A ground-state bootstrap for a spin-½ chain with YXY, XX and XZ terms

Each site n ∈ ℤ has a spin ½, with Pauli matrices Xₙ, Yₙ, Zₙ, and

H = Σₙ [−YₙXₙ₊₁Yₙ₊₂ − 0.75 XₙXₙ₊₁ − XₙZₙ₊₁].

Without a trial state, bound ⟨ZₙXₙ₊₁⟩ and the energy per site, e, in every translation-invariant ground state.

Bounds are rounded outwards (lower ones down, upper ones up). Widths and percentages come from the printed bounds.

A ground state is stationary and no local operator A can lower its energy, so ⟨[H, A]⟩ = 0 and ⟨A†[H, A]⟩ ≥ 0. Here

[H, Xₙ] = 2i(−Xₙ₋₁Yₙ + Yₙ₋₂Xₙ₋₁Zₙ + ZₙXₙ₊₁Yₙ₊₂),
[H, Yₙ] = 2i(Xₙ₋₁Xₙ − 0.75Xₙ₋₁Zₙ − 0.75ZₙXₙ₊₁ − ZₙZₙ₊₁ − Yₙ₋₁ZₙYₙ₊₁),
[H, Zₙ] = 2i(0.75Xₙ₋₁Yₙ + 0.75YₙXₙ₊₁ + YₙZₙ₊₁ − Yₙ₋₂Xₙ₋₁Xₙ + Yₙ₋₁YₙYₙ₊₁ − XₙXₙ₊₁Yₙ₊₂).

A semidefinite program over locally translation-invariant density matrices on four spins gives only ⟨ZₙXₙ₊₁⟩ ≥ −0.708. Each line adds one equation, or the real part of one inequality, rescaled and with its strings translated to the origin. It was picked for its gain and brevity, from up to 12 violated ones tried at that step. Its value at the previous optimum and the program's new bound follow.
- A = Y₁: ⟨4X₁X₂ − 3X₁Z₂ − 3Z₁X₂ − 4Z₁Z₂ − 4Y₁Z₂Y₃⟩ = 0 (was 2.12), and still ⟨ZₙXₙ₊₁⟩ ≥ −0.708.
- A = X₁Y₂: ⟨4X₁ − 3Z₁ − 4X₁Y₂Y₃ − 3X₁Z₂X₃ − 4X₁Z₂Z₃ + 4Y₁X₂Z₃Y₄⟩ = 0 (was −2.83), and now ⟨ZₙXₙ₊₁⟩ ≥ −0.696.
- A = Z₁Y₂: ⟨4Y₁Y₂ + 3X₁Y₂Y₃ − 3Z₁Z₂X₃ − 4Z₁Z₂Z₃ − 4Y₁X₂X₃Y₄⟩ = 0 (was −1.61), and now ⟨ZₙXₙ₊₁⟩ ≥ −0.689.
- A = 2X₂ − Z₂ + 2iX₁Y₂: ⟨19X₁X₂ + 37X₁Z₂ + 3Z₁X₂ + 4Z₁Z₂ − 6X₁X₃ − 8X₁Z₃ + 30Y₁X₂Y₃ + 4Y₁Z₂Y₃⟩ ≥ 22 (was 13.07), and now ⟨ZₙXₙ₊₁⟩ ≥ −0.672.

Starting afresh from ⟨ZₙXₙ₊₁⟩ ≤ 0.708:
- A = 2Y₁ + 2iZ₁X₂ + iZ₁Z₂: ⟨31X₁X₂ + 23X₁Z₂ − 3Z₁X₂ − 4Z₁Z₂ − 12X₁X₃ − 6X₁Z₃ + 36Y₁X₂Y₃ + 4Y₁Z₂Y₃⟩ ≥ 20 (was −2.12), and now ⟨ZₙXₙ₊₁⟩ ≤ 0.658.
- A = Y₁: ⟨4X₁X₂ − 3X₁Z₂ − 3Z₁X₂ − 4Z₁Z₂ − 4Y₁Z₂Y₃⟩ = 0 (was −2.43), and now ⟨ZₙXₙ₊₁⟩ ≤ 0.616.
- A = Z₁Y₂: ⟨4Y₁Y₂ + 3X₁Y₂Y₃ − 3Z₁Z₂X₃ − 4Z₁Z₂Z₃ − 4Y₁X₂X₃Y₄⟩ = 0 (was 0.79), and now ⟨ZₙXₙ₊₁⟩ ≤ 0.611.
- A = Y₁X₂: ⟨3Z₁ − 4X₁X₂X₃ + 3X₁Z₂X₃ − 4Y₁Z₂X₃Y₄⟩ = 0 (was −1.25), and now ⟨ZₙXₙ₊₁⟩ ≤ 0.607.

Starting afresh from e ≤ 1.409:
- A = X₂ − 2Z₂ + 2iX₁Y₂: ⟨28X₁X₂ + 37X₁Z₂ + 3Z₁X₂ + 4Z₁Z₂ − 12X₁X₃ − 16X₁Z₃ + 36Y₁X₂Y₃ + 4Y₁Z₂Y₃⟩ ≥ 20 (was −67.45), and now e ≤ 0.018.
- A = 2X₂ + 2iX₁Y₂ + iY₁X₂: ⟨11X₁X₂ + 37X₁Z₂ − 6Y₁Y₂ + 3Z₁X₂ − 4Z₁Z₂ + 8X₁Z₃ + 26Y₁X₂Y₃ − 4Y₁Z₂Y₃⟩ ≥ 16 (was −8.86), and now e ≤ −0.315.
- A = 2Y₁X₂ − Y₁Z₂ − 2Z₁Y₂: ⟨23X₁X₂ + 19X₁Z₂ + 3Z₁X₂ + 4Z₁Z₂ + 12X₁X₃ + 20X₁Z₃ + 28Y₁X₂Y₃ + 4Y₁Z₂Y₃⟩ ≥ 0 (was −13.43), and now e ≤ −0.370.

The state may be averaged over complex conjugation and over the Pauli strings that commute with H, which settles many equations. With the remaining ones that fit the window (for single strings A within it), and the inequalities of all A on k adjacent spins, the bounds are as follows. Widths are those of e, relative to the estimate |e| ≈ 1.24749 from the trial state below.

spins | k | equations | ⟨ZₙXₙ₊₁⟩ | e | width / |e| | time
3 | 1 | 1 | −0.708 to 0.708 | −1.596 to 0.001 | 128% | 0.06 s
4 | 2 | 6 | −0.638 to 0.584 | −1.399 to −0.562 | 67% | 0.1 s
5 | 3 | 28 | −0.443 to 0.483 | −1.323 to −0.833 | 39% | 1 s
6 | 3 | 120 | −0.382 to 0.469 | −1.276 to −0.852 | 34% | 24 s

A matrix-product state of bond dimension 32 has ⟨ZₙXₙ₊₁⟩ = 0.0536 and proves e ≤ −1.24749. On five spins:

conditions | ⟨ZₙXₙ₊₁⟩
equations only | −0.603 to 0.623
equations, k = 1 | −0.603 to 0.611
equations, k = 2 | −0.577 to 0.525
equations, k = 3 | −0.443 to 0.483
e ≤ −1.24749 only | −0.250 to 0.546
equations, k = 3, e ≤ −1.24749 | −0.159 to 0.445

On five spins positivity alone gives e ≥ −1.323, and commutators add nothing to these digits. Without a trial state, the best bounds are −0.382 ≤ ⟨ZₙXₙ₊₁⟩ ≤ 0.469 and −1.276 ≤ e ≤ −0.852. They come from the first table's row for six spins. The programs' certificates are not printed.